Frustrating spins 1/2 and 1 on a ring of 7 with one edge capped

Sites 1, 2, 4, 5, 6, 8 have spin s = 1/2; sites 3, 7 have spin s = 1. H = Σ J Sᵢ·Sⱼ over 9 bonds:
J = 3 on 1–8, 2–8
J = 1 on 1–7, 2–3, 3–4, 4–5, 5–6, 6–7
J = x on 1–2
As x rises from 0, bound the first point x* at which the ground state's total spin changes.

Bounds are rounded outwards (lower ones down, upper ones up), and the intercepts and slopes of the states' lines are rounded up.

Write H = A + xB. For x ≤ 0, Lieb–Mattis applies to the sublattices {1,2,4,6} and {3,5,7,8}, of spins 4×1/2 = 2 and 2×1 + 2×1/2 = 3, so S = 1. Let E be the lowest energy with S = 1, and F that of the other 5 sectors. Certified diagonalization (<0.1 s) gives, at x = 0:
S | multiplets | energy ≥ | slope ⟨B⟩ ≤
0 | 19 | −5.912 | 0.210
1 | 43 | −6.565 | 0.222
2 | 40 | −5.293 | 0.234
3 | 22 | −3.311 | 0.240
4 | 7 | −0.946 | 0.251
The one sector left out has energy ≥ 3.999.

Split B into solvable pieces:
  S₁·S₂ ≥ −(1/2)×(1/2 + 1) = −0.75
So B ≥ −0.75. By Weyl, F ≥ −5.912 − 0.75x while E's state at x = 0 gives E ≤ −6.564 + 0.222x, so x* ≥ 0.652/0.972 ≥ 0.670.

E and F are concave, so they lie above their chords and below their states' lines ⟨A⟩ + x⟨B⟩. The spin holds while one of E's lines is under F's chords, and has changed once one of F's lines is under E's chords.
x = 2: E ≥ −6.169 with line −6.484 + 0.159x, and F ≥ −5.556 (S = 0) with line −5.806 + 0.126x.
  [0, 2] is safe: at worst, where two of E's lines meet at 0.08/0.063, −6.282 < −5.686.

So S = 1 for every x up to 2, and x* is larger, if it exists. Classical spins start to cant near 1.75. Further diagonalization finds a ground state with S = 1 at x = 3, 5 and 10.